Sharing the kinetic energy among the terms of the potential −10/√r + r^(3/2)

In the continuum in three dimensions, H = −∇² + V(r) (ħ = 1, mass ½), with V(r) = −10/√r + r^(3/2). Bound the lowest level E for ℓ = 0, ℓ = 4 and ℓ = 6 by splitting H into two one-term problems. Errors, in brackets, are relative to the kinetic energy.

Bounds are rounded outwards (lower ones down, upper ones up), and the scaled levels ε are rounded down. Errors come from the printed numbers.

Give each term a share x of T = −∇². The lowest level of a sum is at least the sum of the lowest levels, which by scaling are 10^(4/3) ε/x^(1/3) for −10/√r and x^(3/7) ε for r^(3/2). Each ε is the level for coefficients of unit size. It depends on λ, where the centrifugal term is (λ² − ¼)/r². Validated node counts bound ε from below. The best shares make ⟨T⟩ equal in the pieces' own ground states. Next, λ²/r² can have its own shares y, so that a piece's kinetic part is proportional to x(−d²/dr² − 1/(4r²)) + yλ²/r², and its own λ is λ√(y/x). The best y make the pieces agree on ⟨1/r²⟩ too. Moments are uncertified, as is a piece's slack, which is its energy in the true state minus its lowest level. Errors are measured from the middle of the true level's interval.

For ℓ = 0, λ = 0.5, and the true level has −8.716816 < E < −8.716815, ⟨T⟩ ≈ 3.80 and ⟨1/r²⟩ ≈ 6.51. With ε = −0.438042 and 2.70809, equal shares give −11.890 + 2.012, or E ≥ −9.88 (31%), and ⟨T⟩ ≈ 7.93 and 1.72. Shares 0.873 and 0.127 give −9.87441 + 1.11835, or E ≥ −8.757 (1.1%), with ⟨T⟩ ≈ 3.77 and 3.77, and ⟨1/r²⟩ ≈ 6.69 and 5.22. With both kinds of share:
term | x | y | own λ | ε | level | ⟨1/r²⟩ | share of slack
−10/√r | 0.83 | 0.92 | 0.52641 | −0.431333 | −9.8883 | 6.54 | 21%
r^(3/2) | 0.17 | 0.08 | 0.34300 | 2.45429 | 1.1485 | 6.54 | 79%
This sums to E ≥ −8.740 (0.61%), so y removes 42% of the error. The radial function exp(−½r/b) has ⟨H⟩ ≈ 0.25/b² − 6.6467/√b + 5.81586b^(3/2). At b = 0.255 that is 3.845 − 13.162 + 0.749, so E ≤ −8.56 (4.1%). The radial function exp(−½(r/b)^1.3) has ⟨H⟩ ≈ 0.5889915/b² − 8.2745251/√b + 2.718197b^(3/2). At b = 0.394 that is 3.794168 − 13.182415 + 0.672241, so E ≤ −8.71600 (0.021%).

For ℓ = 4, λ = 4.5, and the true level has 2.183555 < E < 2.183556, ⟨T⟩ ≈ 4.63 and ⟨1/r²⟩ ≈ 0.193. With ε = −0.159171 and 8.45069, equal shares give −4.321 + 6.279, or E ≥ 1.95 (5.0%), and ⟨T⟩ ≈ 2.88 and 5.38. Shares 0.35 and 0.65 give −4.8660 + 7.0261, or E ≥ 2.160 (0.51%), with ⟨T⟩ ≈ 4.63 and 4.63, and ⟨1/r²⟩ ≈ 0.201 and 0.189. With both kinds of share:
term | x | y | own λ | ε | level | ⟨1/r²⟩
−10/√r | 0.21 | 0.375 | 6.0134 | −0.133915 | −4.8538848 | 0.193
r^(3/2) | 0.79 | 0.625 | 4.0026 | 7.78371 | 7.0357847 | 0.193
This sums to E ≥ 2.1818 (0.038%), so y removes 93% of the error. The radial function r⁴ exp(−½(r/b)^1.7) has ⟨H⟩ ≈ 3.3256811/b² − 5.953914/√b + 5.153767b^(3/2). At b = 0.847 that is 4.635684 − 6.469353 + 4.017445, so E ≤ 2.18378 (0.0048%).

For ℓ = 6, λ = 6.5, and the true level has 5.420194 < E < 5.420195, ⟨T⟩ ≈ 5.61 and ⟨1/r²⟩ ≈ 0.117. With ε = −0.127737 and 11.0528, equal shares give −3.467 + 8.212, or E ≥ 4.74 (12%), and ⟨T⟩ ≈ 2.31 and 7.04. Shares 0.257 and 0.743 give −4.3285 + 9.7315, or E ≥ 5.403 (0.31%), with ⟨T⟩ ≈ 5.61 and 5.61, and ⟨1/r²⟩ ≈ 0.121 and 0.116. With both kinds of share:
term | x | y | own λ | ε | level | ⟨1/r²⟩
−10/√r | 0.14 | 0.272 | 9.0601 | −0.10407 | −4.318002 | 0.117
r^(3/2) | 0.86 | 0.728 | 5.9804 | 10.3876 | 9.737403 | 0.117
This sums to E ≥ 5.41940 (0.014%), so y removes 95% of the error. The radial function r⁶ exp(−½(r/b)^1.7) has ⟨H⟩ ≈ 4.305963/b² − 5.389218/√b + 6.790051b^(3/2). At b = 0.876 that is 5.611282 − 5.758027 + 5.567102, so E ≤ 5.42036 (0.0030%).